The 4fφ level of NeN¹⁶⁺ at R = 2.5 bohr

An electron in ℝ³ has H = −½Δ − 10/r_A − 7/r_B in atomic units, with A and B fixed 2.5 apart. In ξ = (r_A+r_B)/2.5 and η = (r_B−r_A)/2.5, 4fφ has axial angular momentum m = 3, no node in ξ and no node in η. We enclose the 4fφ eigenvalue E.

Bounds are rounded outwards (lower ones down, upper ones up). Gaps and percentages come from the printed numbers, unless stated otherwise.

At R = 0 the level is the 4f state of charge 17, at −289/32. At large R, 4fφ becomes A's n = 4 parabolic state with n₁ = 0, n₂ = 0, at −25/8.

With E = −(8/25)p², 2r_Ar_B(H−E) splits into
X = −∂(ξ²−1)∂ + 9/(ξ²−1) + p²(ξ²−1) − 42.5ξ on ξ > 1 and Y = −∂(1−η²)∂ + 9/(1−η²) + p²(1−η²) − 7.5η on |η| < 1.
Let α be X's lowest eigenvalue, and β Y's lowest. Both grow with p, and they cancel at the p of 4fφ. So any p and λ with α ≥ λ ≥ −β prove E ≥ −(8/25)p², and the reverse inequalities prove the reverse.

For a lower bound take p = 4.24 and λ = −25.8, and put ν = 42.5/2p = 2125/424 and x = 8.48(ξ−1). Expand in Laguerre functions, f = x^(3/2) e^(−x/2) Σ cₖLₖ⁽³⁾(x), whose squared norms go as the binomials C(k+3,3). X is the diagonal 16.96(k+2) − ν(ν−1) − 42.5, plus D†D with D = x d/dx + x/2 − 1701/424, minus 38.16/(x+16.96). D†D is a sum of squares that link neighbouring k. The last term is −9/4 plus more squares, since f²x/(x+16.96) is the minimum of (f−d)² + xd²/16.96 over a second series d with coefficients dₖ. Dropping the squares that reach k ≥ 2 can only lower X + 25.8. It leaves a diagonal tail ≥ 28.7 and this form, exact in the proof and rounded here:
−5.136c₀² + 47.29c₁² + (2.512c₀ + 4c₁)² + 2.25(c₀ − d₀)² + 9(c₁ − d₁)² + 0.5307(d₀ − d₁)².
Gaussian elimination, here and below on the exact form, gives the pivots 2.78 (d₀), 1.60 (c₀), 9.31 (d₁), 5.02 (c₁). Each negative one counts an eigenvalue under λ, and with no negative pivot, α ≥ −25.8.

On series Σ (2l+1)uₗPₗ⁽³⁾(η) of associated Legendre functions, Y − 25.8 has the form Σ C(l+3,6)[(2l+1)(l²+l−33.3)uₗ² + 7.5(l+4)(uₗ−uₗ₊₁)² + 17.9776(l+4)(l+5)(uₗ−uₗ₊₂)²/(2l+3)]. Dropping the squares that reach l ≥ 9 leaves a tail ≥ 56.7 and this symmetric 6×6 band matrix:
l | diagonal | to l+1 | to l+2 | pivot
3 | 15.26 | −52.5 | −111.9 | 15.3
4 | 458.3 | −420 | −823.7 | 278
5 | 4890 | −1890 | −3485 | 1738
6 | 29588 | −6300 | −11074 | 16617
7 | 98615 | −17325 | – | 78306
8 | 332349 | – | – | 315493
With no negative pivot, β ≥ 25.8 and E ≥ −(8/25)(4.24)² ≥ −5.76.

For an upper bound keep every square, but set the coefficients with k ≥ 2 or l ≥ 9 to zero, which can only raise α and β. At p = 4.2, λ = −26 and ν = 425/84, X + 26 gives
−5.689c₀² + 44.44c₁² + (2.560c₀ + 4c₁)² + 4(1.560c₁)² + 2.25(c₀ − d₀)² + 9(c₁ − d₁)² + 0.5357(d₀ − d₁)² + 2.679d₁²,
which is about −8.9 at (d₀, c₀, d₁, c₁) = (10, 13, −1, −2), so α < −26. Y − 26 gives Σ C(l+3,6)[(2l+1)(l²+l−33.5)uₗ² + 7.5(l+4)(uₗ−uₗ₊₁)² + 17.64(l+4)(l+5)(uₗ−uₗ₊₂)²/(2l+3)], which is about −93 at (u₃, u₄, u₅, u₆, u₇, u₈) = (22, 4, 1, 0, 0, 0). So β < 26 and E < −5.64.

Keeping N Laguerre and L Legendre terms, and tuning p, gives these bounds on E. The spreads are the distances between the two bounds on α, and on β, at the true p.
N | L | α spread | β spread | lower | upper | gap/(−E) | time
0 | 0 | – | – | −12.0 | none | – | 6 ms
2 | 2 | 0.2 | 17 | −9.63 | −5.57 | 71% | 7 ms
2 | 4 | 0.2 | 2 | −6.03 | −5.68 | 6.1% | 8 ms
2 | 6 | 0.2 | 0.01 | −5.714 | −5.687 | 0.47% | 6 ms
3 | 6 | 0.0003 | 0.01 | −5.6938 | −5.6922 | 0.028% | 7 ms
3 | 8 | 0.0003 | 4×10⁻⁵ | −5.692377 | −5.692329 | 0.00084% | 7 ms
4 | 8 | 3×10⁻⁷ | 4×10⁻⁵ | −5.6923443 | −5.6923396 | 8.3×10⁻⁵% | 7 ms
4 | 10 | 3×10⁻⁷ | 5×10⁻⁸ | −5.692339799 | −5.692339752 | 8.3×10⁻⁷% | 9 ms
The first row, with no squares, solves 8p + 21.25/p − 451.5625/p² = 40.25. With long cuts but one whole group of squares omitted, the bound is −9.26 without p²(1−η²) (63% too low), −6.49 without 7.5(1−η) (14% too low), −6.27 without D†D (10% too low) and −5.759 without the differences of the dₖ (1.2% too low).

Uncertified, the eigenfunctions of X and Y for 4fφ have ⟨ξ⟩ = 1.620, ⟨ξ²⟩ = 2.713, ⟨η⟩ = 0.359 and ⟨η²⟩ = 0.230. So ⟨1/r_A⟩ = (4/5)(1.620 + 0.359)/(2.713 − 0.230) = 0.638, ⟨1/r_B⟩ = (4/5)(1.620 − 0.359)/(2.713 − 0.230) = 0.406. Their unrounded values give ⟨−½Δ⟩ = 3.53 and, by the virial theorem, dE/dR = 0.87.

Changing the number of ξ nodes from 0, cuts that reach a gap of 0.01% before rounding give:
level | ξ, η nodes | p | N | L | E
4fφ | 0, 0 | 4.2 | 3 | 7 | [−5.6925, −5.6923]
5fφ | 1, 0 | 3.5 | 4 | 6 | [−3.9905, −3.9901]
6fφ | 2, 0 | 3.0 | 5 | 6 | [−2.9486, −2.9483]
7fφ | 3, 0 | 2.7 | 7 | 5 | [−2.2650, −2.2647]
8fφ | 4, 0 | 2.4 | 9 | 5 | [−1.7928, −1.7927]
Written as −289/(2(n−δ)²), their midpoints have the quantum defects δ ≈ −1.038, −1.018, −1.001, −0.988 and −0.978.